He₂³⁺ at a bond length of 1.5 in a magnetic field of 25: finding a lower bound with a short, complete proof

An electron moves around two fixed nuclei on the z axis: A, of charge 2, at z = −0.75, and B, of charge 2, at z = 0.75. Its distances are a from A, b from B and ρ from the axis. A magnetic field of strength 25 is parallel to z. In the symmetric gauge, and with spin left out, it adds 25²/8 times the squared distance from the axis. E is the lowest level with angular momentum 0 about the z axis. In atomic units, without the constant Coulomb energy between A and B,
  H = −∇²/2 + V, with V = −2/a − 2/b + 625ρ²/8.
A large variational calculation gives a computed E, which guides the searches but is not used in the proofs. The task is to prove a lower bound without a basis set, and to find an upper bound.

Use the prolate spheroidal coordinates λ = 2(a + b)/3 and μ = 2(a − b)/3, and let p = λ² − μ², so that λ ≥ 1, −1 ≤ μ ≤ 1 and V = 5625(1 − μ²)(λ² − 1)/128 − 16λ/(3p). The lowest state is unique and has no nodes, so it is a function of λ and μ that is even in μ. With Δ = ∇²,
  |∇λ|² = 16(λ² − 1)/(9p), |∇μ|² = 16(1 − μ²)/(9p), ∇λ·∇μ = 0, Δλ = 32λ/(9p), Δμ = −32μ/(9p).

The local energy of φ = exp(−S) is
  W = Hφ/φ = V + ΔS/2 − |∇S|²/2.
For any state ψ of this form, integration by parts gives ⟨ψ|H − W|ψ⟩ = ∫|∇ψ − ψ∇φ/φ|²/2 ≥ 0, so E ≥ inf W (Barta's inequality). Here S must be finite inside the region. It may have cusps, but no kink across a surface, which would add a delta function to W. To be checked by hand, the proof must be short, so allow at most 30 terms in the numerator of W minus a constant, as one fraction in λ and μ. Limits are for ε → 0⁺. Proved bounds are rounded outwards, the window comes from the printed bounds, and its percentage is rounded up.

A beam search adds simple terms to S one at a time, within that limit, with constants sized from the variational calculation. At each step it keeps up to three forms of S, judged by their gap to the computed E and the length of the numerator, and in all it tries about 250. The steps below retrace the start of the winning form, and show in hindsight that all but the last fall short of the final bound. Each new term is compared with others that are picked afterwards, from those that do clearly worse, or from the best few of those that are too long for the search.

Start with S = αλ, for which
  W = −8α²(λ² − 1)/(9p) + 5625(1 − μ²)(λ² − 1)/128 + 16(α − 3)λ/(9p).
A search over simple configurations finds one that bounds inf W from above.
  At λ = 1.2, μ = 1 (on the axis, 0.15 from B), W is W₁ = −8α²/9 + 160α/33 − 160/11.
So inf W ≤ W₁ = −960/121 − 8(11α − 30)²/1089. Whatever the coefficients, that is at most −7.

Some candidates for a term βf, with all the coefficients optimized (computed):
  f | terms in the numerator | best β | inf W
  μ⁴ | 10 | −0.37 | −4.3
  μ⁶ | 11 | −0.24 | −4.8
  (1 − μ²)(λ² − 1) | 11 | 2.4 | 0.3
  λμ² | 10 | −0.90 | −2.7
  (1 − μ²)(λ² − 1)/(2 + λ)² | 31 | no gain (meaning under about 1% of what is left to gain)
The winning form has f = (1 − μ²)(λ² − 1), for which Δf = 64/9, so that S = αλ + β(1 − μ²)(λ² − 1) and
  W = 5625(1 − μ²)(λ² − 1)/128 + 16(α − 3)λ/(9p) + 32βλ²(1 − μ²)/(9p) + 32βμ²(λ² − 1)/(9p) − 32β²μ²(1 − μ²)(λ² − 1)²/(9p) − 8(α + 2βλ(1 − μ²))²(λ² − 1)/(9p).
A search over simple configurations finds a few that bound inf W from above.
  At λ = 1, μ = 1 − ε (at B), εW tends to C₁ = 8α/9 − 8/3, which must not be negative.
  At λ = 1.4, μ = 0.5 (0.68 from B), W is W₁ = −256α²/513 − 1792αβ/855 − 64β²/25 + 2240α/1539 + 32β/9 + 895465/32832.
  At λ = 1.4, μ = 1 (on the axis, 0.30 from B), W is W₂ = −8α²/9 + 70α/27 + 32β/9 − 70/9.
So inf W ≤ W₁/5 + 4W₂/5 + 4C₁ = −416α²/513 − 1792αβ/4275 − 64β²/125 + 9112α/1539 + 32β/9 − 375403/32832, which is concave. Whatever the coefficients, that is at most 1.7.

Some candidates for a term γf, with all the coefficients optimized (computed):
  f | terms in the numerator | best γ | inf W
  λμ² | 14 | −0.65 | 2.9
  μ²/λ² | 18 | −0.54 | 2.5
  ln(2 + λ² − μ²) | 32 | 1.3 | 2.8
  (1 − μ²)(λ² − 1)/λ² | 24 | no gain
  ln(3 + λ²) | 22 | no gain
Another candidate within the limit, ln(0.5 + μ²), does better at this step. But the winning form has f = λμ², for which Δf = 32(λ − 2λμ²)/(9p), so that S = αλ + β(1 − μ²)(λ² − 1) + γλμ².
The winning form has two more terms, μ⁴ and λ(1 − μ²)(λ² − 1)/(1 + λ), which raise inf W to about 3.9 (computed). But no short proof is found beyond this step, so stop here.
This step's optimum has α ≈ 2.35, β ≈ 2.32 and γ ≈ −0.647. To leave room to round the coefficients, aim for E ≥ 2.7.

Round the coefficients to fractions one at a time, optimizing the rest again. Repeat with larger denominators, and keep the shortest proof found. With S = 19λ/8 + 9(1 − μ²)(λ² − 1)/4 − 5λμ²/8,
  ∂S/∂λ = 19/8 + 9λ(1 − μ²)/2 − 5μ²/8
  ∂S/∂μ = −9μ(λ² − 1)/2 − 5λμ/4
  ΔS = 8(7λ + 18λ² − 18μ² + 5λμ²)/(9p)
Multiply W − 2.7 by D = 5760(λ² − μ²), which is positive, one part at a time:
  D(V − 2.7) = −30720λ − 268677λ² + 268677μ² + 253125λ⁴ − 253125μ⁴ − 253125λ⁴μ² + 253125λ²μ⁴
  DΔS/2 = 17920λ + 46080λ² − 46080μ² + 12800λμ²
  D|∇S|²/2 = 80(19 + 36λ − 5μ² − 36λμ²)²(λ² − 1) + 320μ²(1 − μ²)(−18 + 5λ + 18λ²)²
    = −28880 − 109440λ − 74800λ² + 118880μ² + 109440λ³ + 80640λμ² + 103680λ⁴ − 7200λ²μ² − 105680μ⁴ − 80640λ³μ² + 28800λμ⁴ − 103680λ⁴μ² + 97680λ²μ⁴ − 28800λ³μ⁴
  N = D(W − 2.7) = 28880 + 96640λ − 147797λ² + 103717μ² − 109440λ³ − 67840λμ² + 149445λ⁴ + 7200λ²μ² − 147445μ⁴ + 80640λ³μ² − 28800λμ⁴ − 149445λ⁴μ² + 155445λ²μ⁴ + 28800λ³μ⁴
Using the symmetry, put λ = 1 + v, with 0 ≤ μ ≤ 1 and v ≥ 0. Then
  N = 17728 + 70506v − 25728μ² + 420553v² − 409300μ²v + 488340v³ + 8000μ⁴ − 647550μ²v² + 149445v⁴ + 368490μ⁴v − 517140μ²v³ + 241845μ⁴v² − 149445μ²v⁴ + 28800μ⁴v³
    = 1000v(28 + 3v)(3 − 4μ²)² + 64(1 − 5v)²(1 − μ²)²(125 + 18v) + 2400(1 − 6v)²(1 − μ²)(4 + 5v) + (1 − μ²)(128 + 662μ²v + 27540v³ + 149445v⁴) + 554v + 3473v² + 1142μ²v + 3010μ²v² + 5365μ⁴v²
In the final forms, every term is a product of squares and of factors that are nonnegative in the allowed ranges, so W ≥ 2.7 everywhere, and E ≥ 2.7.

For an upper bound, try ψ = P exp(−S), with S = αλ and P a polynomial. With the parameters optimized (computed), a constant polynomial gives 7.31. Add up to three more terms, one at a time, for as long as each closes at least 5% of the gap to the computed E and leaves the working short.
For the first of them, eight candidates are tried. The best, and a few of those that do clearly worse, would give:
  μ²: 6.78
  λ³: 7.24
  λ²μ²: 6.30
  μ⁴: 7.09
  λ²: 7.25
Keep λ²μ².
The other seven are tried for the next term, and are listed in the same way:
  λ: 5.86
  λ³: 5.89
  μ⁴: 6.24
  (1 − μ²)(λ² − 1): 5.78
  λμ²: 5.80
Keep (1 − μ²)(λ² − 1).
The other six are tried for the next term, and are listed in the same way:
  λ: 5.66
  μ⁴: 5.78
  λ³: 5.72
  λ²: 5.62
Keep λ².

Take S = 6λ and P = 2 − λ²μ² + 4(1 − μ²)(λ² − 1) − 3λ². By the variational principle E ≤ ⟨WP² + |∇P|²/2⟩/⟨P²⟩, where ⟨X⟩ is the mean of X with weight exp(−2S). Here
  W = V + ΔS/2 − |∇S|²/2 = 32/p − 5625/128 + 16λ/(3p) − 32λ²/p + 5625λ²/128 + 5625μ²/128 − 5625λ²μ²/128
  P² = 4 − 4λ² − 16μ² + λ⁴ + 28λ²μ² + 16μ⁴ − 10λ⁴μ² − 40λ²μ⁴ + 25λ⁴μ⁴
  |∇P|²/2 = −32(λ² − 16μ² − λ⁴ + 30λ²μ² + 16μ⁴ − 15λ⁴μ² − 15λ²μ⁴)/(9p)
The volume element is proportional to λ² − μ², with μ from 0 to 1 and λ from 1 to ∞. Every integrand is then a polynomial times exp(−kλ), and the integrals Aₙ of λⁿ exp(−kλ) obey Aₙ = A₀ + nAₙ₋₁/k.
With the exact means, ⟨P²⟩ ≈ 2.059 and ⟨WP² + |∇P|²/2⟩ ≈ 11.62, which proves E ≤ 5.65.

Together, 2.7 ≤ E ≤ 5.65, a window of 2.95. The continuum starts at 12.5, so the state is bound, and the window is at most 44% of its binding energy.